Temple's bound by hand for the lowest S level of charges −1, −1, +3 with masses 8, 1, 20

Particles 1, 2 and 3 have charges −1, −1, +3 and masses 8, 1, 20, and move in continuous space. With ħ = 1,
H = p₁²/16 + p₂²/2 + p₃²/40 − 3/r₁ − 3/r₂ + 1/r₁₂,
where r₁ and r₂ are measured from particle 3 and p₃ = −p₁ − p₂.
The S sector has L = 0 and even parity. Its continuum starts at E∞ = −180/7, the 1s energy of the pair (1, 3), whose reduced mass is 40/7. Enclose its lowest level E₁ with a single exponential, relative to the binding energy B = E∞ − E₁.

Bounds are rounded outwards (lower ones down, upper ones up). Gaps and the final percentages come from the printed numbers.

Removing the recoil. Particle 3's kinetic energy and a share of particle 1's attraction form a hydrogenic problem, so p₃²/40 − 0.857/r₁ ≥ −20 × 0.857²/2. That leaves an atom with a fixed centre:
H ≥ H′ = p₁²/16 + p₂²/2 − 2.143/r₁ − 3/r₂ + 1/r₁₂ − 7.34449

The next level. Removing the positive term 1/r₁₂ lowers the first levels to −30.214… (1s1s), −26.839… (1s2s) and −26.214… (1s3s). On 1s1s and 1s2s, r₁₂ has the matrix D ≈ [0.5099, −0.1842; −0.1842, 2.003], and by Cauchy–Schwarz 1/r₁₂ is at least the operator that is D⁻¹ on them and 0 elsewhere (Bazley's projection). Adding D⁻¹ to their energies gives [−28.185, 0.187; 0.187, −26.323], with eigenvalues −28.204 and −26.304. 1s3s and the higher states stay put, so, rounding down, E₂ ≥ −26.31. With no level in between, (H − E₁)(H + 26.31) ≥ 0, which is Temple's E₁ ≥ ⟨H⟩ − σ²/(−26.31 − ⟨H⟩) for a state with ⟨H⟩ < −26.31 and variance σ².

An uncorrelated function. Take φ = exp(−17.1r₁ − 1.8r₂), with θᵢ the angle at particle i:
Hφ/φ ≈ −27.2869 − 0.0075/r₁ − 1.11/r₂ + 1/r₁₂ − 1.539 cos θ₃.
Here ⟨1/r₁⟩ = 17.1, ⟨1/r₂⟩ = 1.8, ⟨1/r₁₂⟩ = 9101/5145 and ⟨cos θ₃⟩ = 0, so ⟨H⟩ ≈ −27.2869 − 0.1283 − 1.9980 + 1.7689 = −27.6443, which rounds up to −27.644. Also ⟨1/r₁₂²⟩ ≈ 6.03089, ⟨1/r₁²⟩ = 584.82, ⟨1/(r₁r₁₂)⟩ = 74727/2450, ⟨1/r₂²⟩ = 6.48, ⟨1/(r₂r₁₂)⟩ = 1368/245, ⟨cos² θ₃⟩ = 1/3 and ⟨cos θ₃/r₁₂⟩ = 722/5145. The covariances of 1/r₁, 1/r₂, 1/r₁₂ and cos θ₃ are
[292.410, 0, 0.252595, 0; 0, 3.24000, 2.39965, 0; 0.252595, 2.39965, 2.90188, 0.140330; 0, 0, 0.140330, 0.333333].
Weighted by the coefficients in Hφ/φ, the diagonal gives 0.0164 + 3.9920 + 2.9019 + 0.7895 and the cross terms −5.7629, so σ² ≈ 1.9369. Subtracting 1.9369/1.334 gives −29.096 ≤ E₁ ≤ −27.644.

For scale, a separate calculation with 111 Hylleraas terms gives −27.67550 ≤ E₁ ≤ −27.67522, whose upper end gives B ≈ 1.96. These are several choices of exp(−αr₁ − βr₂ + γr₁₂), some tuned on a coarse grid:
choice | α, β, γ | E₁ ≤ | σ² | E₁ ≥ | gap/B
hydrogenic | 120/7, 20/7, 0 | −27.251 | 7.19 | −34.90 | 3.9
tuned for ⟨H⟩ at γ = 0 | 17.1, 2, 0 | −27.655 | 2.0067 | −29.147 | 0.76
tuned for Temple at γ = 0 | 17.1, 1.8, 0 | −27.644 | 1.9369 | −29.096 | 0.74
tuned for ⟨H⟩ | 17.1, 1.8, −0.2 | −27.663 | 2.371 | −29.416 | 0.89
tuned for Temple | 17.1, 1.8, 0 | −27.644 | 1.9369 | −29.096 | 0.74
exact cusps | 120/7, 20/7, 8/9 | −27.520 | 6.18 | −32.63 | 2.6

One more term, ψ = (1 + t f) exp(−17.1r₁ − 1.8r₂), with t chosen for the lower bound:
f | t | E₁ ≤ | σ² | E₁ ≥ | gap/B
r₁₂² | −0.072 | −27.658 | 1.865 | −29.042 | 0.71
r₁r₂ cos θ₃ | 0.38 | −27.6557 | 1.4834 | −28.759 | 0.56
(r₁ − r₂)² | 0.064 | −27.624 | 1.809 | −29.001 | 0.70
r₂² | 0.92 | −27.165 | 1.174 | −28.539 | 0.70
The table leaves out f = r₁₂, r₁r₂, r₁, r₂ and (r₁₂ − r₂), each of which removes under 3% of the lower bound's error. For f = r₂², in Lehmann's form, E₁ ≥ −26.31 + ‖(H + 26.31)ψ‖²/⟨ψ|H + 26.31|ψ⟩ ≈ −26.31 − (3.717 + 3.355t + 2.137t²)/(1.334 + 2.230t + 0.5657t²), which at t = 0.92 is at least −28.539.

Measured from −27.67522, that function's upper bound is 26% of B higher and its lower bound 44% lower, against 130% without repulsion. Bazley's small matrix itself gives E₁ ≥ −28.21, which is 27% lower, and so beats every Temple bound from these one- and two-term functions.